Raising a lower bound with dressed operators: 5 electrons in 4 orbitals of the methyleneamidogen radical with the three bonds at C each 16° out of plane

The methyleneamidogen radical (CH₂N, SMILES C=[N]), with the three bonds at C each 16° out of plane. Its heavy atoms lie in the xy plane. Bond lengths in Å: C–N 1.21. We keep 5 electrons in 4 localized ROHF/cc-pVDZ orbitals of the doublet, and freeze the other 10. Filled in the mean field: 1 = sp(N), 2 = π(C–N). Half filled: 3 = pz(N). Empty: 4 = π*(C–N).

Let a_p and b_p remove an up and a down electron from orbital p, and E_pq = a_p†a_q + b_p†b_q. Then H = Σ h_pq E_pq + ½ Σ (pq|rs) (E_pq E_rs − δ_qr E_ps) is defined by these rounded integrals, with h_pq = h_qp and (pq|rs) = (qp|rs) = (rs|pq). Any others are set to zero. That can drop small repulsion integrals, apart from their mean field, which we add to h. With that and the rounding, this H is only a model of the active space. Energies are in millihartree.
h11 = −2877, h22 = −2335, h33 = −2506, h44 = −2065, h12 = −10, h14 = −6, h24 = 449
(11|11) = 769, (11|22) = 462, (11|33) = 603, (11|44) = 504, (22|22) = 507, (22|33) = 473, (22|44) = 516, (33|33) = 624, (33|44) = 494, (44|44) = 554
(12|12) = 38, (13|13) = 84, (14|14) = 60, (23|23) = 17, (24|24) = 156, (34|34) = 18
(11|14) = 3, (11|24) = −174, (22|12) = 2, (22|24) = −29, (33|24) = −125, (44|14) = 3, (44|24) = −29
(12|14) = −46, (12|24) = −2, (13|23) = 2, (14|24) = 3, (23|34) = −16

E₀ is the lowest energy of this finite-basis H for 5 electrons with total spin 1/2. ⟨H⟩ is linear in the moments γ_pq = ⟨E_pq⟩ and Γ(pq|rs) = ⟨E_pq E_rs⟩ − δ_qr γ_ps, the spin-free one- and two-electron reduced density matrices (RDMs). As H is real, we can take the state to be real, with γ_pq = γ_qp and Γ(pq|rs) = Γ(rs|pq) = Γ(qp|sr). Minimizing ⟨H⟩ over all values of the moments that meet a chosen set of necessary conditions is a semidefinite program, and gives a lower bound (the variational 2-RDM method, or bootstrap).

Our operators are the excitations E_pq, the triplet excitations M_pq = √6 b_p†a_q, the singlet pairs S_pq = b_q a_p + b_p a_q, the triplet pairs T_pq = √6 a_q a_p, the hole pairs S† and T†, and c_p = √2 a_p and c†. The square roots only clear fractions. Averaging a state over all directions of its spin leaves γ and Γ unchanged, so we always do so, for trial states too. Then γ and Γ determine the averages of our operators' products. Normal ordering gives
⟨E_pq†E_rs⟩ = δ_pr γ_qs + Γ(qp|rs)
⟨M_pq†M_rs⟩ = 3δ_pr γ_qs − Γ(qp|rs) − 2Γ(qs|rp)
⟨S_pq†S_rs⟩ = Γ(pr|qs) + Γ(ps|qr)
⟨T_pq†T_rs⟩ = Γ(pr|qs) − Γ(ps|qr)
For holes, add 2δ_pq w_rs + 2δ_rs w_pq − δ_ps w_rq − δ_rq w_ps to each Γ(pq|rs), where w = δ − γ.

The N-representability conditions that we impose are:
- Sum rules, two for the number of electrons and one for the total spin: Σ γ_pp = 5, Σ_r Γ(pq|rr) = 4γ_pq and Σ Γ(pq|qp) = −4.
- Box bounds: 0 ≤ γ_pp ≤ 2, 0 ≤ Γ(pp|qq) ≤ 4, and any other γ is within ±1 and Γ within ±2.
- ⟨A†A⟩ ≥ 0 for each single operator A above.
- The square O†O has ⟨O†O⟩ ≥ 0 for every real combination O of the operators in a chosen basis, so that their moment matrix ⟨A†B⟩ is positive semidefinite. It has a block for each type of operator, and the constant 1 counts as type E. Complete blocks give the P (S, T), Q (S†, T†) and G (E, M) conditions.

This H is small enough to diagonalize, so we do that first. To make a trial state, we take the main kets of the exact lowest state, and optimize and round their amplitudes. This trial state, which we don't normalize, gives an upper bound. In its kets, pq creates the singlet pair a_p†b_q† + a_q†b_p†, pp creates a_p†b_p†, and a lone p creates a_p†.
ψ = 100|11 22 3⟩ − 20|11 44 3⟩ − 7|11 34 2⟩ − 4|22 44 3⟩ − 3|11 24 3⟩
Its energy is U ≈ −7866.072, and its correlation energy, counted from its first ket, is 35. The orbitals hold 2.00, 1.92, 1.00 and 0.09 electrons, each rounded separately. By the gap we mean U minus the lower bound, and by a gain or loss a rise or fall of the lower bound. We also solve with complete blocks beforehand, and use that bound and E₀ to judge our progress and decide when to stop.

We start with the operators that act only within orbitals {1, 3} or {2, 4}:
Complete blocks: c, c†
Block E: 1, E11, E13, E22, E24, E31, E33, E42, E44
Block M: M11, M13, M22, M24, M31, M33, M42, M44
Block S: all but S12, S14, S23 and S34
Block S†: all but S12†, S14†, S23† and S34†
Block T: T13, T24
Block T†: T13†, T24†
The bound is then −7956.5.

The solver's cost grows with the size of the moment matrix, so here we add dressed operators: fixed combinations of up to 8 terms, each of which takes only one row. To find candidates, we take the matrix that each block would have if it were complete, as 1 − θ times its value at the minimizer plus θ times its value in ψ. We search it for small submatrices with a negative eigenvalue, and round the lowest eigenvectors of the most promising. There are three ways to use each: imposing only its own square, adding it to the basis as one operator, so that it can mix with the others in its block, and adding each of its terms separately. Each way includes the one before. At each step we try each candidate as one operator, and keep the one that gains most. Afterwards we compare the three ways for the winner and a random sample of the others. Choices are made before rounding, and ties or very near ties are broken arbitrarily. Gains, losses and computed bounds follow from the rounded gaps, so a very small gain or loss shows as zero. Moments, matrix entries, weights and other diagnostics are each rounded from unrounded values, so they can disagree in the last digits, or show as zero when small. Numbers are computed in floating point unless they are called proved. Proved bounds are rounded outwards, and the windows between them come from the printed numbers, as do percentages. By the minimizer we mean the optimal moments, taken near their analytic centre if they aren't unique.

The dual solution is a certificate: it writes ⟨H⟩ as the bound plus nonnegative terms, such as weighted squares. A term's slack is its value in ψ, so the slacks add up to the gap and show where the bound, or ψ, falls short. In a tight certificate, an operator's square can therefore have a large weight only if the operator nearly annihilates ψ. A certificate's split into squares isn't unique, so squares that we quote in different places can come from different splits.

Step 1. The gap is 90.4. We try 21 candidates, and show 6.
Slack in each block or other part of the certificate, leaving out any that rounds to zero: box bounds 88, M 1, S† 1.
The off-diagonal moments that lower the minimizer's energy most, relative to ψ, are Γ(11|14) = −2 (0.00 in ψ; coefficient 6 in ⟨H⟩, counting every term with this moment), Γ(14|24) = −2 (0.00 in ψ; coefficient 6 in ⟨H⟩) and Γ(14|42) = −2 (0.00 in ψ; coefficient 6 in ⟨H⟩).
The minimizer has Γ(12|24) = 2 (0.00 in ψ; coefficient −4 in ⟨H⟩), Γ(14|22) = 2 (0.00 in ψ; coefficient 0 in ⟨H⟩), γ22 = 1.91, γ44 = 0.09, Γ(11|44) = 0.16, Γ(14|41) = −0.08 and Γ(22|22) = 1.91. For O = M14 + M22,
⟨O†O⟩ = [3γ44 − 2Γ(11|44) − Γ(14|41)] + [3γ22 − 3Γ(22|22)] − 2[2Γ(12|24) + Γ(14|22)] = 0.03 + 0.00 − 12.00 = −11.97, against less than 0.1 in ψ.
θ | O | ⟨O†O⟩ | in ψ | gain from its square | as one operator | as separate terms
0 | E14 + E24 − 0.9 E22 − 0.8 E12 − 0.8 E21 + 0.8 E41 + 0.8 E42 + 0.7 E11 | −41 | 2.1 | 40.8 | 51.9 | 72.4
0.7 | M14 − 0.7 M11 − 0.7 M44 | −17 | <0.1 | 23.5 | 39.2 | 39.2
0 | M14 + M22 | −12 | <0.1 | 11.9 | 39.2 | 39.2
0.7 | S14 + S44 + 0.3 S12 + 0.2 S11 | −11 | 0.5 | 15.4 | 24.6 | 55.3
0 | S12† + 0.5 S22† − 0.5 S24† + 0.5 S33† + 0.4 S44† | −15 | 0.3 | 29.8 | 43.7 | 43.7
0 | T13† − 0.9 T23† + 0.4 T34† | −5.9 | 0.46 | 0.0 | 0.0 | 0.1
We keep E14 + E24 − 0.9 E22 − 0.8 E12 − 0.8 E21 + 0.8 E41 + 0.8 E42 + 0.7 E11. To see why E22 and E11 go together, note that E22|11 22 3⟩ = E11|11 22 3⟩. So this ket of ψ is annihilated by E22 − E11. Its square averages to 0.17 in ψ, against 3.8 for E22 alone.

Step 2. The gap is 38.5. We try 23 candidates, and show 6.
Terms with most slack, taking at most one from each block: 5.3(2 − Γ(12|33)) has 11; 4.0(2 + Γ(13|23)) has 8; 4.0(2 + Γ(13|32)) has 8.
Off the diagonal, the energy is lowered most by Γ(14|24) = −2 (0.00 in ψ; coefficient 6 in ⟨H⟩), Γ(14|44) = −1.93 (0.00 in ψ; coefficient 6 in ⟨H⟩), Γ(11|14) = −1.77 (0.00 in ψ; coefficient 6 in ⟨H⟩) and Γ(14|42) = −1.61 (0.00 in ψ; coefficient 6 in ⟨H⟩).
The minimizer has Γ(12|22) = 2 (0.00 in ψ; coefficient 4 in ⟨H⟩) and Γ(11|12) = −1.96 (0.00 in ψ; coefficient 0 in ⟨H⟩). For A = M11, B = M12, C = M21 and D = M22,
⟨A†A⟩ = 3γ11 − 3Γ(11|11) = 0.00
⟨A†B⟩ = 3γ12 − 3Γ(11|12) = 5.96, ⟨B†B⟩ = 3γ22 − 2Γ(11|22) − Γ(12|21) = 0.01
⟨A†C⟩ = −3Γ(11|12) = 5.88, ⟨B†C⟩ = −3Γ(12|12) = −0.07, ⟨C†C⟩ = 3γ11 − 2Γ(11|22) − Γ(12|21) = 0.26
⟨A†D⟩ = −Γ(11|22) − 2Γ(12|21) = 0.00, ⟨B†D⟩ = −3Γ(12|22) = −6, ⟨C†D⟩ = 3γ12 − 3Γ(12|22) = −5.92, ⟨D†D⟩ = 3γ22 − 3Γ(22|22) = 0.02
So O = A − B − C − D has ⟨O†O⟩ = −47, against 0.2 in ψ.
θ | O | ⟨O†O⟩ | in ψ | gain from its square | as one operator | as separate terms
0.7 | E11 + E12 + E21 + 0.9 E14 + 0.8 E24 − 0.8 E33 − 0.7 E22 | −36 | 0.3 | 5.0 | 18.4 | 20.5
0 | M11 − M12 − M21 − M22 | −47 | 0.2 | 2.5 | 9.0 | 10.5
0.7 | M12 − 0.7 M11 + 0.7 M22 | −17 | <0.1 | 2.5 | 9.2 | 9.2
0 | M13 + M23 | −3.8 | 0.12 | 5.0 | 12.3 | 12.3
0 | S14 + 0.9 S44 + 0.6 S11 + 0.6 S12 + 0.5 S24 | −20 | 2.2 | 8.6 | 10.5 | 23.1
0.7 | T24 + 0.2 T12 | −1.4 | 0.25 | 3.3 | 3.6 | 3.6
We keep E11 + E12 + E21 + 0.9 E14 + 0.8 E24 − 0.8 E33 − 0.7 E22. Since E24 puts an electron into the nearly full π(C–N), it nearly annihilates ψ, and its square averages to only 0.076 there.

Step 3. The gap is 20.12. We try 17 candidates, and show 5.
Terms with most slack: 4.0(2 + Γ(13|23)) has 8; 4.0(2 + Γ(13|32)) has 8.
The minimizer has Γ(13|32) = −2 (0.00 in ψ; coefficient 4 in ⟨H⟩) and Γ(13|23) = −2 (0.00 in ψ; coefficient 4 in ⟨H⟩). For A = E13, B = E23, C = E31 and D = E32,
⟨A†A⟩ = γ33 + Γ(13|31) = 0.01
⟨A†B⟩ = Γ(13|32) = −2, ⟨B†B⟩ = γ33 + Γ(23|32) = 0.04
⟨A†C⟩ = Γ(13|13) = 0.00, ⟨B†C⟩ = Γ(13|23) = −2, ⟨C†C⟩ = γ11 + Γ(13|31) = 0.99
⟨A†D⟩ = Γ(13|23) = −2, ⟨B†D⟩ = Γ(23|23) = 0.00, ⟨C†D⟩ = γ12 + Γ(13|32) = −1.97, ⟨D†D⟩ = γ22 + Γ(23|32) = 0.94
So O = A + B + 0.8C + 0.8D has ⟨O†O⟩ = −12, against 1.3 in ψ.
θ | O | ⟨O†O⟩ | in ψ | gain from its square | as one operator | as separate terms
0 | E13 + E23 + 0.8 E31 + 0.8 E32 | −12 | 1.3 | 14.16 | 14.27 | 15.63
0 | E13 + E23 | −4.0 | 0.05 | 7.86 | 14.92 | 14.92
0 | E23 + 0.8 E13 + 0.6 E31 | −5.2 | 0.41 | 12.94 | 14.92 | 14.92
0 | M13 − 0.8 M32 | −7.7 | 1.8 | 6.45 | 7.74 | 7.74
0 | S13† + S23† | −4.0 | 0.05 | 7.90 | 8.00 | 8.00
We keep E13 + E23. Since E23 puts an electron into the nearly full π(C–N), it nearly annihilates ψ, and its square averages to only 0.048 there.

If a square averages to −v at the minimizer, forcing it up to zero should raise the bound by about kv²/2, where k is its stiffness. A new operator often gains more than that, since it allows other squares too. One extra solve gives the stiffness of every square: 1/k = gᵀ(∇²Φ)⁻¹g, where g is the gradient of that average with respect to the independent moments, and Φ = −μ Σ log det is the interior-point solver's barrier, summed over the blocks and scalar inequalities, at the central path's point with μ = gap/200. These estimates can be a poor guide, so we leave them out at steps where box bounds account for much of the gap, and out of a step's table if that has an estimate far above the gap.

Step 4. The gap is 5.20. We try 24 candidates, and show 6.
Terms with most slack: the square of E24 + 0.61 E11 + 0.51 E44 − 0.67 + … with weight 5.9 has 1.3; the square of M24 + 0.34 M11 − 0.27 M44 − 0.2 M42 + … with weight 94 has 1.0; the square of S11† − 0.17 S24† + 0.14 S33† + 0.07 S44† + … with weight 187 has 0.5.
Off the diagonal, the energy is lowered most by γ24 = 0.004 (0.008 in ψ; coefficient 898 in ⟨H⟩), Γ(14|14) = −0.12 (−0.08 in ψ; coefficient 60 in ⟨H⟩) and Γ(23|34) = 0.19 (0.12 in ψ; coefficient −32 in ⟨H⟩).
The minimizer has Γ(13|23) = −0.29 (0.00 in ψ; coefficient 4 in ⟨H⟩). For A = S12†, B = S33†, C = S22† and D = S44†,
⟨A†A⟩ = 2 − γ11 − γ22 + Γ(11|22) + Γ(12|21) = 0.00
⟨A†B⟩ = 2Γ(13|23) = −0.57, ⟨B†B⟩ = 4 − 4γ33 + 2Γ(33|33) = 0.00
⟨A†C⟩ = −2γ12 + 2Γ(12|22) = −0.19, ⟨B†C⟩ = 2Γ(23|23) = 0.00, ⟨C†C⟩ = 4 − 4γ22 + 2Γ(22|22) = 0.19
⟨A†D⟩ = 2Γ(14|24) = −0.68, ⟨B†D⟩ = 2Γ(34|34) = −0.01, ⟨C†D⟩ = 2Γ(24|24) = −0.79, ⟨D†D⟩ = 4 − 4γ44 + 2Γ(44|44) = 3.80
So O = A + 0.8B + 0.4C + 0.2D has ⟨O†O⟩ = −1.3, against 0.05 in ψ.
θ | O | ⟨O†O⟩ | in ψ | k | kv²/2 | gain from its square | as one operator | as separate terms
0 | E14 − 0.7 E24 + 0.5 E44 − 0.4 E12 − 0.1 E22 | −0.38 | 0.12 | 0.083 | 0.01 | 0.00 | 1.41 | 2.15
0.7 | M14 + 0.8 M24 − 0.8 M44 − 0.7 M12 − 0.2 M42 | −2.4 | 0.05 | 0.0020 | 0.01 | 0.00 | 1.22 | 1.67
0 | S14 − 0.9 S24 + 0.5 S44 | −0.67 | 0.13 | 8.8 | 2.0 | 0.59 | 0.64 | 0.64
0 | S12† + S33† | −1.1 | 0 | 5.5 | 3.3 | 1.00 | 1.80 | 1.80
0 | S12† + 0.8 S33† + 0.4 S22† + 0.2 S44† | −1.3 | 0.05 | 6.1 | 5.2 | 1.43 | 1.80 | 1.80
0.7 | T14† + 0.9 T24† | −0.27 | 0.011 | 8.0 | 0.29 | 0.17 | 0.17 | 0.17
We keep S12† + S33†.

Step 5. The gap is 3.40. We try 18 candidates, and show 5.
The minimizer has Γ(14|44) = −0.123 (0.00 in ψ; coefficient 6 in ⟨H⟩), Γ(11|44) = 0.16, Γ(14|41) = −0.08 and Γ(44|44) = 0.09. For O = S14 + 0.8 S44,
⟨O†O⟩ = [Γ(11|44) + Γ(14|41)] + 1.28Γ(44|44) + 3.2Γ(14|44) = 0.08 + 0.12 − 0.39 = −0.19, against 0.18 in ψ.
θ | O | ⟨O†O⟩ | in ψ | k | kv²/2 | gain from its square | as one operator | as separate terms
0.7 | E12 − E24 − 0.3 E21 − 0.2 E42 | −0.23 | 0.001 | 20 | 0.53 | 0.35 | 0.90 | 1.45
0.7 | M14 − M44 − 0.2 M22 + 0.1 M11 | −0.75 | 0.034 | 3.1 | 0.87 | 0.42 | 0.60 | 0.60
0 | M22 − 0.9 M14 | −0.13 | 0.029 | 42 | 0.35 | 0.21 | 0.60 | 0.60
0 | S14 + 0.8 S44 | −0.19 | 0.18 | 13 | 0.23 | 0.15 | 0.33 | 0.33
0.7 | S14† − 0.9 S22† − 0.1 S44† | −0.34 | 0.024 | 7.0 | 0.40 | 0.32 | 0.69 | 0.69
We keep E12 − E24 − 0.3 E21 − 0.2 E42. Note that E24|11 44 3⟩ = E42|11 22 3⟩. These kets have amplitudes −20 and 100 in ψ, so they cancel in E24 + 0.2 E42. Its square averages to 0.00010 in ψ, against 0.076 for E24 alone.

Step 6. The gap is 2.495. We try 19 candidates, and show 6.
Slack by part: single operators 0.23, E 0.48, M 0.98, S 0.17, S† 0.51, T† 0.13.
Terms with most slack: the square of M24 + 0.24 M11 − 0.23 M44 − 0.19 M42 + … with weight 101 has 0.9; the square of S11† − 0.22 S24† + 0.15 S33† + 0.1 S22† + … with weight 164 has 0.40.
The minimizer has Γ(13|32) = −0.020 (0.000 in ψ; coefficient 4 in ⟨H⟩) and γ33 = 1.008 (1.000 in ψ). For A = S13† and B = S23†,
⟨A†A⟩ = 2 − γ11 − γ33 + Γ(11|33) + Γ(13|31) = 0
⟨A†B⟩ = −γ12 + Γ(12|33) + Γ(13|32) = −0.022, ⟨B†B⟩ = 2 − γ22 − γ33 + Γ(22|33) + Γ(23|32) = 0.044
So O = A + 0.4B has ⟨O†O⟩ = −0.011, against 0.0092 in ψ.
θ | O | ⟨O†O⟩ | in ψ | k | kv²/2 | gain from its square | as one operator | as separate terms
0 | E14 + 0.5 E24 − 0.5 E33 + 0.2 E11 + 0.1 E41 + 0.1 E42 | −0.047 | 0.016 | 140 | 0.15 | 0.139 | 0.548 | 0.548
0.7 | M12 + 0.6 M22 − 0.5 M44 + 0.3 M14 + 0.2 M21 | −0.10 | 0.010 | 49 | 0.25 | 0.342 | 0.456 | 0.669
0 | M12 + 0.8 M22 − 0.7 M44 + 0.3 M21 | −0.13 | 0.020 | 18 | 0.15 | 0.217 | 0.394 | 0.398
0 | S24† + 0.9 S14† | −0.035 | 0.0001 | 60 | 0.037 | 0.051 | 0.111 | 0.111
0 | S13† + 0.4 S23† | −0.011 | 0.0092 | 2000 | 0.12 | 0.051 | 0.078 | 0.078
0 | T12† − 0.7 T24† | −0.018 | 0.0069 | 35 | 0.006 | 0.007 | 0.011 | 0.011
We keep E14 + 0.5 E24 − 0.5 E33 + 0.2 E11 + 0.1 E41 + 0.1 E42. Note that E33|11 22 3⟩ = 0.5 E11|11 22 3⟩. So this ket of ψ is annihilated by E33 − 0.5 E11. Its square averages to 0.002 in ψ, against 1.0 for E33 alone.

Step 7. The gap is 1.947. We try 13 candidates, and show 5.
The minimizer has γ24 = 0.0054 (0.0076 in ψ; coefficient 898 in ⟨H⟩) and γ44 = 0.0888 (0.0864 in ψ). For A = T14† and B = T12†,
⟨A†A⟩ = 6 − 3γ11 − 3γ44 + Γ(11|44) − Γ(14|41) = 0
⟨A†B⟩ = −3γ24 + Γ(11|24) − Γ(12|41) = 0.0092, ⟨B†B⟩ = 6 − 3γ11 − 3γ22 + Γ(11|22) − Γ(12|21) = 0.009
So O = A − 0.6B has ⟨O†O⟩ = −0.0078, against 0 in ψ.
θ | O | ⟨O†O⟩ | in ψ | k | kv²/2 | gain from its square | as one operator | as separate terms
0 | M12 + 0.9 M22 + 0.3 M21 | −0.17 | 0.021 | 10 | 0.14 | 0.134 | 0.334 | 0.353
0 | S24 + 0.3 S44 − 0.2 S14 + 0.06 S22 + 0.02 S11 + 0.01 S12 | −0.0019 | 0.0071 | 8600 | 0.016 | 0.021 | 0.067 | 0.073
0.7 | S14† + 0.9 S11† − 0.2 S22† | −0.014 | 0.0001 | 1300 | 0.13 | 0.095 | 0.150 | 0.150
0 | T14† + 0.9 T24† | −0.077 | 0.011 | 61 | 0.18 | 0.122 | 0.142 | 0.142
0 | T14† − 0.6 T12† | −0.0078 | 0 | 5300 | 0.16 | 0.101 | 0.203 | 0.217
We keep M12 + 0.9 M22 + 0.3 M21.

With 7 dressed operators, the bound is −7867.685 and the gap is 1.613. We stop here, because the gap meets our target of 1.642. We did try 14 more candidates, which would have gained up to 0.305, but we leave them out. The operators' squares alone would leave a gap of 25.52, and their separate terms (8 new operators) would leave 1.594.
For comparison, a greedy search with up to 7 plain operators picks these, with the gap after each: M12 → 41.3; M14 → 12.17; S12† → 2.570; M21 → 1.949; M41 → 1.493; S23† → 1.425. It takes one more step, to a gap of 1.408 with 7 operators added in all, but we undo it because it gains less per operator than this search's threshold for a last step, about 1.5% of the gap. For the dressed operators the threshold was 0.5%, so the comparison isn't on equal terms.

Completing every block, which gives all of P, Q and G, would leave a gap of 1.261. Adding the T1 and T2 conditions as well, ⟨O†O + OO†⟩ ≥ 0 for every cubic O, would leave 0.026.

The sum-of-squares certificate for the conditions that we chose, rounded to rational numbers and verified in exact arithmetic, proves E₀ ≥ −7867.686. These are some of its main squares:
weight | operator | slack
174 | S24† + 0.19 S22† − 0.11 S11† − 0.08 S33† + … | 0.01
144 | S11† + 0.17 S22† + 0.13 S33† + 0.09 S44† + … | 0.15
109 | M24 + 0.57 M11 − 0.19 M42 + 0.09 M33 + … | 0.52
71 | E14 + 0.76 E12 − 0.53 E33 + 2.5 + … | 0.07
70 | S24 + 0.43 S44 + 0.08 S22 + 0.08 S33 + … | 0.24
10 | E24 − 0.61 E11 − 0.51 E12 + 1.49 + … | 0.02
Note that S11†|22 44 3⟩ = S44†|11 22 3⟩. These kets have amplitudes −4 and 100 in ψ, so they cancel in S11† + 0.04 S44†. Its square averages to 0 in ψ, against 0.0061 for S11† alone.

With the trial state, we have proved −7867.686 ≤ E₀ ≤ −7866.072, a window of 1.614, or 4.6% of ψ's correlation energy. Our earlier diagonalization gave E₀ ≈ −7866.096, so the lower bound is off by 1.590 and the upper by 0.024.